Bounds on the charge dispersion of a superconducting island with Josephson energy −5 cos φ − 1.6 cos 2φ

A superconducting island has H = 4(n − g)² + V in units of its charging energy e²/2C, with V = −5 cos φ − 1.6 cos 2φ. The phase φ has period 2π, and n = −i d/dφ counts Cooper pairs, with no cut-off. The offset charge is g. V has a local minimum of −6.60 at φ = 0; a local minimum of 3.40 at φ = π; local maxima of 3.55 at φ ≈ ±2.47. Bound the charge dispersion, Δ, which is the ground energy at g = ½ minus that at g = 0.

Bounds, including derived ones, are rounded outwards (lower ones down, upper ones up). The relative width of Δ's interval comes from the printed numbers.

Gauging g away makes ψ periodic at g = 0 and antiperiodic at g = ½. Let E₀ be the lowest periodic level, and E₊ and E₋ the lowest even and odd antiperiodic ones, so that Δ = min(E₊, E₋) − E₀. In z = cos φ, V = −3.2z² − 5z + 1.6. Each of these states has the sign of a known function G, so μₜ = ∫zᵗ Gψ dφ are moments of a positive measure (Handy and Bessis). Write (H − E)Gh = GR, with primes for d/dz. Then ∫GRψ = 0 for h = zᵗ is their recursion, and their Hankel minors are nonnegative.
For E₀, with G = 1 and μ₀ = 1:
  R = (4z² − 4)h″ + 4zh′ + (−3.2z² − 5z + 1.6 − E)h
  −3.2μₜ₊₂ − 5μₜ₊₁ + [0.8(5t² + 2) − E]μₜ − 4t(t − 1)μₜ₋₂ = 0
  μ₂ = (8 − 5E − 25μ₁)/16
  μ₃ = (−200 + 125E + 1073μ₁ − 80Eμ₁)/256
  μ₄ = (6024 − 10805E + 400E² − 62025μ₁ + 4000Eμ₁)/4096
  μ₂ − μ₁² = (8 − 5E − 25μ₁ − 16μ₁²)/16 ≥ 0
For E₊, with G = cos(φ/2) and μ₀ = 1:
  R = (4z² − 4)h″ + (8z − 4)h′ + (−3.2z² − 5z + 2.6 − E)h
  −3.2μₜ₊₂ − 5μₜ₊₁ + [0.2(20t² + 20t + 13) − E]μₜ − 4tμₜ₋₁ − 4t(t − 1)μₜ₋₂ = 0
  μ₂ = (13 − 5E − 25μ₁)/16
  μ₃ = (−645 + 125E + 1473μ₁ − 80Eμ₁)/256
  μ₄ = (33549 − 14805E + 400E² − 100265μ₁ + 4000Eμ₁)/4096
  μ₂ − μ₁² = (13 − 5E − 25μ₁ − 16μ₁²)/16 ≥ 0
For E₋, with G = sin(φ/2) and μ₀ = 1:
  R = (4z² − 4)h″ + (8z + 4)h′ + (−3.2z² − 5z + 2.6 − E)h
  −3.2μₜ₊₂ − 5μₜ₊₁ + [0.2(20t² + 20t + 13) − E]μₜ + 4tμₜ₋₁ − 4t(t − 1)μₜ₋₂ = 0
  μ₂ = (13 − 5E − 25μ₁)/16
  μ₃ = (−5 + 125E + 1473μ₁ − 80Eμ₁)/256
  μ₄ = (17549 − 14805E + 400E² − 79785μ₁ + 4000Eμ₁)/4096
  μ₂ − μ₁² = (13 − 5E − 25μ₁ − 16μ₁²)/16 ≥ 0

An h with R > 0 contradicts this, and so excludes E. For G = 1 and E = −2.5884,
  h = z⁶ + 10z⁵ + 50z⁴ + 213z³ + 670z² + 1407.6z + 1280.4
  h′ = 6z⁵ + 50z⁴ + 200z³ + 639z² + 1340z + 1407.6
  h″ = 30z⁴ + 200z³ + 600z² + 1278z + 1340
  R = −3.2z⁸ − 37z⁷ − 61.8116z⁶ + 110.284z⁵ + 80.42z⁴ − 94.1908z³ − 9.052z² + 11.99184z + 2.82736
R is positive for −1 < z < 1. As h > 0 too, the local energy E + R/h exceeds E, and E₀ > −2.5884 (Barta).
For G = 1 and E = −2.585,
  h = −z⁶ − 20z⁵ − 100z⁴ − 420z³ − 1320z² − 2779z − 2521.8
  h′ = −6z⁵ − 100z⁴ − 400z³ − 1260z² − 2640z − 2779
  h″ = −30z⁴ − 400z³ − 1200z² − 2520z − 2640
  R = 3.2z⁸ + 69z⁷ + 271.815z⁶ − 239.7z⁵ − 374.5z⁴ + 215.1z³ + 120.56z² − 57.115z + 6.267
R is positive for −1 < z < 1, with minimum 0.40 at z ≈ 0.870. Here h < 0, so the local energy E + R/h is below E, and E₀ < −2.585.
For G = cos(φ/2) and E = −2.54,
  h = z⁴ + 3z³ + 12z² + 28.6z + 41.14
  h′ = 4z³ + 9z² + 24z + 28.6
  h″ = 12z² + 18z + 24
  R = −3.2z⁶ − 14.6z⁵ + 31.74z⁴ − 8.1z³ − 8.968z² + 2.104z + 1.0596
R is positive for −1 < z < 1. Also h > 0, so E₊ > −2.54.
For G = cos(φ/2) and E = −2.52,
  h = −z⁴ − 4z³ − 14z² − 34.8z − 48.9
  h′ = −4z³ − 12z² − 28z − 34.8
  h″ = −12z² − 24z − 28
  R = 3.2z⁶ + 17.8z⁵ − 20.32z⁴ − 15.12z³ + 18.8z² − 4.076z + 0.832
R is positive for −1 < z < 1, with minimum 0.16 at z ≈ 0.847. Here h < 0, so the local energy E + R/h is below E, and E₊ < −2.52.
Together these prove 0.045 < E₊ − E₀ < 0.0684. The table has the best bounds found as more moments are used, each with an exactly checked h. Diagonalization guides the search for E.

moments up to | E₀ | E₊ | E₋ | Δ | seconds
z⁴ | [−3.3, −1.5] | [−2.83, −2.0] | [1.9, 3.32] | ≤ 1.3 | 0.06
z⁶ | [−2.609, −2.565] | [−2.538, −2.524] | [2.897, 2.926] | [0.027, 0.085] | 0.07
z⁸ | [−2.58695, −2.58654] | [−2.532289, −2.53219] | [2.91432, 2.91455] | [0.054251, 0.054760] | 0.09
z¹⁰ | [−2.5867460, −2.5867440] | [−2.53224591, −2.53224552] | [2.9144485, 2.91444942] | [0.05449809, 0.05450048] | 0.1

The last interval for Δ has a width of 4.4×10⁻⁵ times its midpoint. At g = ½ the ground state is even about φ = 0 in this gauge, and the first excitation energy lies in [5.44669402, 5.44669533].

The same method gives Δ as the capacitance is scaled, with V and the unit of energy kept.

factor | Δ
0.5 | [0.467854, 0.467941]
1 | [0.05449809, 0.05450048]
2 | [0.00235678, 0.00235690]
3 | [0.00020758, 0.00020769]